The magnetization curve of a spin-½ Heisenberg strip with three sites, two triangles and two squares per cell

Each cell n ∈ ℤ has spins aₙ, bₙ and cₙ of length ½ (ħ = 1), and

H = H₀ − h Sᶻ_total, with H₀ = Σₙ [−0.75 (aₙ·bₙ + aₙ·cₙ + cₙ·aₙ₊₁ + aₙ·bₙ₊₁ + bₙ·aₙ₊₁) + bₙ·bₙ₊₁].

Bound M, the ground state's Sᶻ per cell, for h ≥ 0.

Bounds on energies, M and h are rounded outwards (lower ones down, upper ones up). Widths come from the printed bounds.

Let e(h) be the ground-state energy per cell. At h = 0.9, the translates of

K = −0.375 a₁·b₁ − 0.375 a₂·b₂ − 0.75 a₁·c₁ − 0.75 c₁·a₂ − 0.75 a₁·b₂ − 0.75 b₁·a₂ + b₁·b₂ − 0.45 aᶻ₁ − 0.45 aᶻ₂ − 0.45 bᶻ₁ − 0.45 bᶻ₂ − 0.9 cᶻ₁

add up to H. The lowest sectors of K begin at −0.896 for total Sᶻ = −½ (10 states), −1.485 for ½ (10), −2.0501 for 3/2 (5) and −2.0375 for 5/2 (1). So e(0.9) ≥ −2.051.

Below, L ≤ e comes in the same way from clusters of up to eleven spins, with optimized weights. These are separate certificates, which are not printed, and L(0.9) = −2.0439 improves on the bound from K. A matrix-product state with ⟨H₀⟩ ≤ ε and magnetization m (both rounded safely) gives e ≤ U = ε − hm, rounded up. Reversing all spins shows that M ≥ 0 for h > 0. A ground state at h is a trial state at h′, so (h′ − h)M ≤ U(h) − L(h′), and the best h′ on each side gives the last column. A cluster certificate proves M = 1.5 for h > 0.926.

h | ε | m | U | L | proved M
0 | −0.9219 | 0.4651 | −0.9219 | −0.952 | within ±1.25
0.1 | −0.9205 | 1.1375 | −1.0342 | −1.062 | 0.82 to 1.27
0.2 | −0.9166 | 1.1635 | −1.1493 | −1.177 | 0.98 to 1.28
0.3 | −0.9101 | 1.1894 | −1.2669 | −1.296 | 1.04 to 1.30
0.4 | −0.9007 | 1.2162 | −1.3871 | −1.419 | 1.08 to 1.32
0.5 | −0.8878 | 1.2449 | −1.5102 | −1.544 | 1.12 to 1.34
0.6 | −0.8703 | 1.2766 | −1.6362 | −1.669 | 1.14 to 1.36
0.7 | −0.8464 | 1.3133 | −1.7657 | −1.794 | 1.17 to 1.40
0.8 | −0.8117 | 1.3595 | −1.8993 | −1.919 | 1.20 to 1.45
0.9 | −0.7461 | 1.436 | −2.0385 | −2.0439 | 1.23 to 1.49
1 | −0.6875 | 1.5 | −2.1875 | −2.1875 | 1.5

The trial magnetization rises at every step of this grid until it saturates.

At h = 0.5, the rows 0.1 and 0.9 give (−1.062 + 1.5102)/0.4 ≤ M ≤ (−1.5102 + 2.0439)/0.4. That interval depends on the cluster (a run of sites in the order a₁, b₁, c₁, a₂, …) as follows.

best of up to three clusters of each length, by the sum of both L | L(0.1) | L(0.9) | M(0.5) | width, as a part of saturation | time
a₁…b₂ | −1.251 | −2.051 | 0.64 to 1.36 | 48% | 0.05 s
a₁…c₂ | −1.251 | −2.051 | 0.64 to 1.36 | 48% | 0.09 s
b₁…b₃ | −1.115 | −2.046 | 0.98 to 1.34 | 24% | 0.2 s
a₁…b₃ | −1.113 | −2.046 | 0.99 to 1.34 | 23% | 0.1 s
a₁…c₃ | −1.113 | −2.046 | 0.99 to 1.34 | 23% | 0.3 s
b₁…b₄ | −1.063 | −2.0439 | 1.11 to 1.34 | 15% | 0.7 s
first table (up to 11 spins) | −1.062 | −2.0439 | 1.12 to 1.34 | 15% | 1 s

The rounded table can't prove an exactly flat plateau, but it limits how wide one can be. A state of magnetization M has ⟨H₀⟩ ≥ L + hM for every row of the first table. To be a ground state it must lie at or below every trial energy, which is possible only between the fields listed here for chosen values of M.

M | ⟨H₀⟩ ≥ | lowest h | highest h
0 | −0.952 | 0 | (−0.9205 + 0.952)/1.1375 ≤ 0.03
1/2 | −0.952 | 0 | (−0.9205 + 0.952)/(1.1375 − 0.5) ≤ 0.05
1 | −0.952 | 0 | (−0.9166 + 0.952)/(1.1635 − 1) ≤ 0.22